Bounds on the magnetization curve of the spin-1/2 Heisenberg antiferromagnet on the J₁–J₂ kagome lattice, J = (1, 1/2)

Spins 1/2 sit on the infinite J₁–J₂ kagome lattice. Its 2D cell has three sites (A1 to A3), and A2(1,−1) is A2 shifted by (1,−1) cells. Each cell's twelve bonds form two symmetry classes:
class 1, J₁ = 1: A1–A2, A1–A2(1,−1), A1–A3, A1–A3(0,−1), A2–A3, A2–A3(−1,0) (first neighbours, making a connected net)
class 2, J₂ = 1/2: A1–A2(1,0), A1–A2(0,−1), A1–A3(−1,0), A1–A3(1,−1), A2–A3(0,−1), A2–A3(−1,1) (second neighbours, making separate nets)
H = Σ J Sᵢ·Sⱼ − h Σ Sᶻᵢ counts each bond once, with ħ = 1. Bound the ground-state energy per site e at every h ≥ 0, and the field h* at which all spins become polarized.

Decimal bounds and ranges are rounded outwards (lower ends down, upper ends up). Gaps come from the rounded bounds.

Let c₁, c₂ be the mean of ⟨S·S⟩ over each class, and m that of ⟨Sᶻ⟩. Then e = 2c₁ + c₂ − hm. A piece with total spin T has Tᶻ ≤ T, so any rising line under its levels, plotted against T, is an operator inequality in Tᶻ. Averaged over the piece's symmetry copies, it holds for these means in any state. S₁, S₂, … are a piece's spins as listed, and a sum of spins shares its letter with its quantum number.

The bond A1–A2 has levels −3/4, 1/4 at T = 0, 1, so c₁ ≥ max[−3/4, 2m − 3/4].
The bond A1–A2(1,0) likewise gives c₂ ≥ max[−3/4, 2m − 3/4].
(a) On the triangle {A1, A3, A2(1,0)}, T = S₁+S₂+S₃ gives S₁·S₂ + S₁·S₃ + S₂·S₃ = (1/2)T(T+1) − 9/8. Its lowest level for each T is −3/4, 3/4 at T = 1/2, 3/2, and Tᶻ averages to 3m. So
  2c₁ + c₂ ≥ max[−3/4, (9/2)m − 3/2].

Minimizing e under these, with c₁ ≤ 1/4, c₂ ≤ 1/4 and |m| ≤ 1/2, gives a broken line:
h | optimal c₁, c₂ | optimal m | e ≥
0 to 9/2 | −1/6, −5/12 | 1/6 | −3/4 − (1/6)h
above 9/2 | 1/4, 1/4 | 1/2 | 3/4 − (1/2)h
As e is concave in h, and its slope is at least −1/2, only the corners need proof, each by a positive combination of the inequalities:
  h = 0: e = (2c₁ + c₂) ≥ −3/4
  h = 9/2: e = (1/2)(4c₁ + 2c₂ − 9m) ≥ −3/2

Trial states give upper bounds. In the cone state the spins have azimuth 0° at A1, 120° at A2, 240° at A3 in every cell, and one polar angle θ. So e ≤ −(3/8) sin²θ + (3/4) cos²θ − (1/2)h cos θ, which is least at cos θ = (2/9)h, up to 1.
State 1 has all spins up: c₁ = 1/4, c₂ = 1/4 and m = 1/2, so e ≤ 3/4 − (1/2)h.

The pieces are added one at a time below. Gaps are relative to 0.375, the size of the trial energy at h = 0. The last column is what the inequalities allow once e is at most the trial energy, before that is rounded.
h | e ≥ from bonds | with (a) | e ≤ | gap | m over its saturated value
0 | −2.250 | −0.750 | −0.375 (cone) | 100% | ≤ 0.50
1 | −2.250 | −0.917 | −0.430 (cone) | 130% | ≤ 0.62
2 | −2.250 | −1.084 | −0.597 (cone) | 130% | ≤ 0.73
3 | −2.250 | −1.250 | −0.875 (cone) | 100% | 0.08 to 0.84
4 | −2.250 | −1.417 | −1.263 (cone) | 41% | 0.25 to 0.95

Above h = 9/2 the lower bound equals the polarized state's energy, so h* ≤ 9/2 = 4.5. The cone is lower than that state up to h = 9/2. So h* = 9/2 exactly.